Do the charges −1, −3/2 and 1.2 bind at masses 1, 1/4 and 4?

In the 3D continuum (ħ = 1), three particles with masses 1, 1/4 and 4 and charges −1, −3/2 and 1.2 have
H = p₁²/2 + 2p₂² + p₃²/8 + 3/(2r₁₂) − 1.2/r₁₃ − 1.8/r₂₃.
E is the bottom of the spectrum at zero total momentum.

Final and intermediate bounds are rounded outwards (lower ones down, upper ones up), with their coefficients rounded in the safe direction and the masses around a fixed centre up. Percentages come from the printed numbers.

1. The threshold. The atom 13 has reduced mass 0.8 and energy −0.576 and the atom 23 has reduced mass 4/17 and energy −162/425, so binding means E < −0.576. Far away, particle 2 feels −0.3/r, which guarantees some binding but not how much.

2. One exponential. Any state's mean energy bounds E from above. Put r₁₂ = x + y, r₁₃ = x + z, r₂₃ = y + z, with volume r₁₂r₁₃r₂₃ dx dy dz. For the weight exp(−αx − βy − γz), let Π = αβγ. In units of 1/Π³, the overlap (the integral of 1) is 2(α + β + γ)(αβ + αγ + βγ) − 4Π, and the integral of 1/r₁₂ is 2α²β² + (α + β + γ)Π. By parts, ψ = e^(−F) has ⟨p²⟩ = ⟨∇²F⟩/2. Between two exponentials with exponents a, b and a′, b′ at a particle, its p² gives (a + b)(a′ + b′) − (ab′ + a′b)(1 − cos θ), with θ the angle there, and the integral of 1 − cos θ₁ is 4α²(β + γ). Take ψ = exp(−5r₁₃ − r₂₃/2).
ψ² has (α, β, γ) = (10, 1, 11), Π = 110 and overlap 2·22·131 − 4·110 = 5324. 1/r₁₂ gives 2·10² + 2420 = 2620, 1/r₁₃ gives 2·110² + 2420 = 26620 and 1/r₂₃ gives 2·11² + 2420 = 2662.
Then p₁² gives 5·26620 = 133100, p₂² gives (1/2)·2662 = 1331 and p₃² gives 5·26620 + (1/2)·2662 = 134431. The kinetic energy is (1/2)·133100 + 2·1331 + (1/8)·134431 = 688127/8 and the net attraction is −(3/2)·2620 + 1.2·26620 + 1.8·2662 = 32805.6.
Multiplying the exponents by λ gives ⟨H⟩ ≤ 16.1563λ² − 6.16183λ. At λ ≈ 0.1907, E ≤ −6.16183²/(4·16.1563) ≤ −0.58751. That is 2.0% below −0.576.

3. Two exponentials. Take ψ = φ + χ/2, with φ = exp(−10r₁₃ − r₂₃) and χ = exp(3r₁₂ − 8r₁₃ − 7r₂₃).
φ² has (α, β, γ) = (20, 2, 22), Π = 880 and overlap 2·44·524 − 4·880 = 42592. 1/r₁₂ gives 2·40² + 38720 = 41920, 1/r₁₃ gives 2·440² + 38720 = 425920 and 1/r₂₃ gives 2·44² + 38720 = 42592.
Then p₁² gives 10·425920 = 4259200, p₂² gives 42592 and p₃² gives 10·425920 + 42592 = 4301792. The kinetic energy is (1/2)·4259200 + 2·42592 + (1/8)·4301792 = 2752508 and the net attraction is −(3/2)·41920 + 1.2·425920 + 1.8·42592 = 524889.6.
φχ has (α, β, γ) = (15, 5, 26), Π = 1950 and overlap 2·46·595 − 4·1950 = 46940. 1/r₁₂ gives 2·75² + 89700 = 100950, 1/r₁₃ gives 2·390² + 89700 = 393900 and 1/r₂₃ gives 2·130² + 89700 = 123500. The three 1 − cos θ give 27900, 4100 and 54080.
Then p₁² gives 50·46940 + 30·27900 = 3184000, p₂² gives 4·46940 + 3·4100 = 200060 and p₃² gives 165·46940 − 78·54080 = 3526860. The kinetic energy is (1/2)·3184000 + 2·200060 + (1/8)·3526860 = 4865955/2 and the net attraction is −(3/2)·100950 + 1.2·393900 + 1.8·123500 = 543555.
χ² has (α, β, γ) = (10, 8, 30), Π = 2400 and overlap 2·48·620 − 4·2400 = 49920. 1/r₁₂ gives 2·80² + 115200 = 128000, 1/r₁₃ gives 2·300² + 115200 = 295200 and 1/r₂₃ gives 2·240² + 115200 = 230400.
Then p₁² gives −3·128000 + 8·295200 = 1977600, p₂² gives −3·128000 + 7·230400 = 1228800 and p₃² gives 8·295200 + 7·230400 = 3974400. The kinetic energy is (1/2)·1977600 + 2·1228800 + (1/8)·3974400 = 3943200 and the net attraction is −(3/2)·128000 + 1.2·295200 + 1.8·230400 = 576960.
Relative to φ², the other two have the weights (88/195)³ ≈ 0.09190607 and (1/4)·(11/30)³ ≈ 0.01232407. The sums are about 47521.3 for the norm, 3024710 for the kinetic energy and 581956 for the attraction.
Multiplying the exponents by λ gives ⟨H⟩ ≤ 63.6496λ² − 12.2462λ. At λ ≈ 0.09620, E ≤ −12.2462²/(4·63.6496) ≤ −0.58904.

4. Bazley's lower bound. Since p₃² = (p₁ + p₂)² = 3p₁²/4 − 3p₂² + 4((1/4)p₁ + p₂)², the kinetic energy is at least that of masses 0.843 and 4/13 around a fixed centre. Without 3/(2r₁₂) the ground state is exp(−1.0116r₁₃ − 36r₂₃/65), at −0.60696 − 162/325 = −179631/162500, and the next level is 243/650 higher. The bare ground state has ⟨r₁₂⟩ = 3/2.0232 + 3/(72/65) − (3·1.0116² + 7·1.0116·(36/65) + 3·(36/65)²)/(2·(50877/32500)³) ≤ 3.160, so by Cauchy–Schwarz 3/(2r₁₂) is at least (3/2)/3.160 times its projector. That lifts this one state and leaves the next level where it is.
E ≥ −179631/162500 + min((3/2)/3.160, 243/650) ≥ −0.73158.

Result: −0.73158 ≤ E ≤ −0.58904. The system is bound by at least 0.58904 − 0.576 = 0.01304, or about 2.3% of the atom's binding energy. A large basis gives −0.59007 (uncertified), so the proof finds about 93% of the binding.
Step 3's state has ⟨1/r₁₂⟩ ≤ 0.107, ⟨1/r₁₃⟩ ≈ 0.943 and ⟨1/r₂₃⟩ ≈ 0.115. So it stays below −0.576 while the coefficient of 1/r₁₂ is under 3/2 + 0.01304/0.107 ≥ 1.62.